Jaynes–Cummings–Hubbard model on the two-leg ladder at filling 2

Each site of the infinite two-leg ladder holds any number of photons a, and one two-level atom with lowering operator σ, so that n = a†a + σ†σ counts excitations. A site has 2 leg bonds and 1 rung bond.
H = −Σ_leg K_ij − ¼ Σ_rung K_ij + Σ u_i, with K_ij = a_i†a_j + h.c. and u = −100(a†σ + σ†a).
Bound e, the lowest energy per site at mean density ⟨n⟩ = 2.

Bounds and percentage ranges are rounded outwards (lower ends down, upper ends up), and the tail's coefficients down. Gaps and other percentages come from the printed numbers.

Anderson's bound writes H as a sum of overlapping cluster Hamiltonians h, each at least its lowest level. A chemical potential handles the density: replacing u by v = u + 40n shifts e by 80. Each h conserves N = Σ n, so small N can be diagonalized (levels at or near the minimum are rounded down, to certified floors). For the tail of large N, h is bounded by a sum of one-site floors, since ±K_ij ≤ n_i + n_j, and a tangent to the lower polariton, −100√n, gives u ≥ −103 − (2500/103)n.
A leg bond has h = −K₁₂ + (4/9)(v₁ + v₂). For N = 0…6 the lowest levels are 0, −27.169, −53.389, −55.463, −55.9015, −53.959, −50.671. For whole n the floor is (617/103)n − 412/9 ≥ 5.8n − 412/9 on each end, so h ≥ 5.8N − 824/9, which is at least −50.9556 from N = 7 on.
A rung bond has 1/4 times the h of a leg bond.
So e ≥ −80 − 55.9015 + 1/2 × (−13.9754) ≥ −142.890.

For the star of bonds around a site, let h be 0.65u + 24.5n at the centre, plus the mean of 0.27u + 11.1n − K over its 2 leg neighbours, plus 0.08u + 3.3n − 0.125K for its rung neighbour. For N = 0…10 the lowest levels are 0, −40.506, −48.525, −56.476, −61.181, −63.974, −64.526, −64.6977, −64.677, −64.141, −63.398, and none is below −62.441 from there to N = 31. For whole n the floor is 7.5983n − 66.95 ≥ 1.2n − 66.95 on the centre, 1.7733n − 13.905 ≥ 1.2n − 13.905 on each of 2 tips and 1.2332n − 8.24 ≥ 1.2n − 8.24 on one tip, so h ≥ 1.2N − 103, which is at least −64.6 from N = 32 on. The stars add up to H with u replaced by u + 38.9n, so e ≥ −77.8 − 64.6977 ≥ −142.498.

Trial states bound e from above. The best Gutzwiller product of one-site states that was found has probabilities P(0), P(1), … ≈ <0.001, 0.134, 0.737, 0.124, 0.005, <0.001, … with |⟨a⟩| = 0.90 and |⟨σ⟩| = 0.32. From its unrounded amplitudes, on-site energy −140.101 and hopping −1.84 give e ≤ −141.941. Products of clusters of 2 sites, holding 1/2 of the leg bonds, give −142.038. A pair gas starts from n = 2 everywhere, each site in its lowest state, with energy −141.4214. Exciting a bond to the normalized first-order correction to its two sites costs Δ = 9.653, with matrix element τ = 2.690 and 0.6725 on leg and rung bonds. Let ψ be the square root of a distribution that excites disjoint bonds with weight y² each, y = 0.23 and 0.056. As ψ ≥ 0 and no off-diagonal element of H is positive, other hops can be dropped, and a bond that is excited with probability w adds at most w(Δ − 2τ/y). The monomer–dimer recursion gives w ≥ 0.04552 and 0.002582. With 1 and 1/2 bonds per site that adds at most −0.6439, so e ≤ −142.065. Matrix-product states of bond dimension 2, 4, 8 and 12 give −142.039, −142.153, −142.198 and −142.207.

In the table, a cluster's bonds first have equal weights within a class, each with its share of its ends. Then each u, n and bond gets its own weight. The chemical potential is optimized for every entry. Sectors up to the listed N (lower for a row's smaller clusters) are certified one by one, on symmetric states, which hold the lowest level by Perron–Frobenius. An asterisk means that the tail's floor is reached, so a higher N could do better. Gaps from the reweighted bounds to −142.207 are relative to T = 1.79, the size of the hopping energy in the matrix-product state.
clusters | sites | N ≤ | states in the largest sector | e ≥ (equal) | e ≥ (reweighted) | gap | seconds
bonds | 2, 2 | 18 | 37 | −142.890 | −142.890 | 38% | 0.1
pairs of adjacent bonds of one class + rung bonds | 3, 2 | 23 | 1082 | −142.630 | −142.594 | 22% | 2
stars | 4 | 30 | 36981 | −156.057* | −142.473* | 15% | 38
4-rings | 4 | 14 | 1869 | −142.677 | −142.677 | 26% | 0.5

For the stars, leaving the weights of n or of u unoptimized gives −143.037 or −142.703. With all weights free, also making equivalent sites agree on every P(n) up to n = 5 gives −142.428. Thus −142.428 ≤ e ≤ −142.207, and the Gutzwiller bound is too high by 14% to 28% of T.

With the hopping scaled by s, using reweighted pairs of adjacent bonds of one class + rung bonds:
s | e ≥ | Gutzwiller e ≤
1/4 | −141.494 (limited by the tail) | −141.421
1/2 | −141.721 (limited by the tail) | −141.421
3/4 | −142.099 | −141.553
5/4 | −143.169 | −142.447
3/2 | −143.797 | −143.017
2 | −145.148 | −144.268
As e is concave in s, the true hopping energy at s = 1 is at least (−145.148 + 142.207)/1 = −2.941 and at most (−142.207 + 141.721)/0.5 = −0.972.